The transverse-field Ising model on a polyhedron of 10 triangles and 4 quadrilaterals, at Γ = 1

With Pauli matrices on 11 sites, H = C − Γ Σ Xᵢ and C = Σ J ZᵢZⱼ over 23 bonds:
J = 2 on 1–2, 1–4, 2–5, 3–7, 3–11, 4–5
J = 1 on 2–3, 2–6, 3–4, 4–10, 6–7, 8–9, 10–11
J = −1 on 1–5, 5–6, 5–10, 6–9, 6–10, 7–8, 7–9, 8–11, 9–10, 9–11
Bound the lowest energy E₀.

Bounds are rounded outwards (lower ones down, upper ones up), and the values g(b) are rounded down before they are summed. Errors come from the printed bounds.

C is least, −25, in 2 configurations, such as {1,3,5,6,9,10} down, which frustrates 7–9, 9–11. So −25 − 11×1 = −36 ≤ E₀ ≤ −25. Give each site half of its bonds' energy, of size at most ½Σ|J|. Xᵢ anticommutes with that, so E₀ ≥ −√(1² + 1.5²) − 6×√(1² + 2.5²) − 3×√(1² + 3²) − √(1² + 3.5²) ≥ −31.086. That ignores frustration. Sharing out only 0.65C, and bounding the rest by C's minimum, E₀ ≥ −0.35×25 − √(1² + 0.975²) − 6×√(1² + 1.625²) − 3×√(1² + 1.95²) − √(1² + 2.275²) ≥ −30.655.

No off-diagonal element is positive, so E₀ ≥ min Hψ/ψ over configurations, for any ψ > 0 (Barta). Take ψ = r^(C/2) with r = 0.713. If flipping site i raises C by 2bᵢ, then Hψ/ψ = Σ g(bᵢ) with g(b) = −b/2 − 0.713ᵇ, which is at least −3.594 at b = 7, −3.132 at 6, −2.685 at 5, −2.259 at 4, −1.863 at 3, −1.509 at 2, −1.213 at 1, −1 at 0, −0.903 at −1, −0.968 at −2, −1.259 at −3, −1.87 at −4, −2.927 at −5, −4.612 at −6, −7.176 at −7. The worst configuration at 7 of the 24 values of C:
C | configurations | down spins of the worst | Hψ/ψ
−25 | 2 | {1,3,5,6,9,10} | g(7) + 3g(6) + 3g(5) + 3g(3) + g(1) ≥ −27.847
−23 | 2 | {1,3,5,6,10} | g(7) + 3g(6) + 3g(5) + 2g(3) + g(1) + g(−1) ≥ −26.887
−21 | 2 | {1,3,5,6,8,10} | g(7) + 3g(6) + g(5) + 4g(3) + g(1) + g(−1) ≥ −25.243
−9 | 82 | {1,3,6,10} | g(6) + 2g(5) + g(3) + 2g(2) + 3g(1) + g(−1) + g(−7) ≥ −25.101
−1 | 258 | {1…6,9,10} | 5g(3) + g(2) + g(1) + g(−1) + g(−3) + 2g(−6) ≥ −23.423
7 | 148 | {1,6,8,9,10} | 3g(3) + 2g(0) + g(−1) + 3g(−3) + g(−6) + g(−7) ≥ −24.057
21 | 2 | {8,9} | 3g(−1) + 2g(−3) + 3g(−5) + 3g(−6) ≥ −27.844
The other 17 values of C give at least −25.977, so Barta's bound is E₀ ≥ −27.847.

The eigenvector certifies −26.56496 ≤ E₀ ≤ −26.56495. It has mean X ≈ 0.28, and weight ≈ 0.72 on the 2 minima of C. Optimized Barta and Rayleigh bounds, with sizes counted after symmetry, and errors from that upper end relative to the 1.56495 that it gains below −25:
  log ψ ∝ C (1 parameter): −27.841 (82%) and −26.041 (33%)
  a weight per bond (13 parameters): −26.986 (27%) and −26.337 (15%)
  + ZᵢZⱼ at distance 2 (29 parameters, 0.1 s): −26.666 (6.5%) and −26.511 (3.4%)
  + all ZᵢZⱼ (34 parameters): −26.647 (5.2%) and −26.524 (2.6%)
  + any function of each bᵢ (56 parameters, 0.3 s): −26.584 (1.2%) and −26.5590 (0.38%)
Minimizing ⟨H⟩ subject only to ⟨O†O⟩ ≥ 0 needs no enumeration. It gives −26.835 (17%; 110 moments) with O spanned by 1 and single Paulis, −26.821 (16%; 305 moments) with bond ZZ too and −26.5689 (0.25%; 2381 moments, 3 s) with all bond strings.

The two simple lower bounds at other fields, each retuned, with wC shared out among the sites and the rest bounded by C's minimum:
Γ | w | anticommutation ≥ | r | Barta ≥ | E₀ ≤
0.25 | 0.15 | −26.42 | 0.57 | −25.36 | −25.10
3 | 1 | −44.13 | 0.8551 | −41.83 | −38.00
10 | 1 | −113.88 | 0.951 | −112.93 | −111.08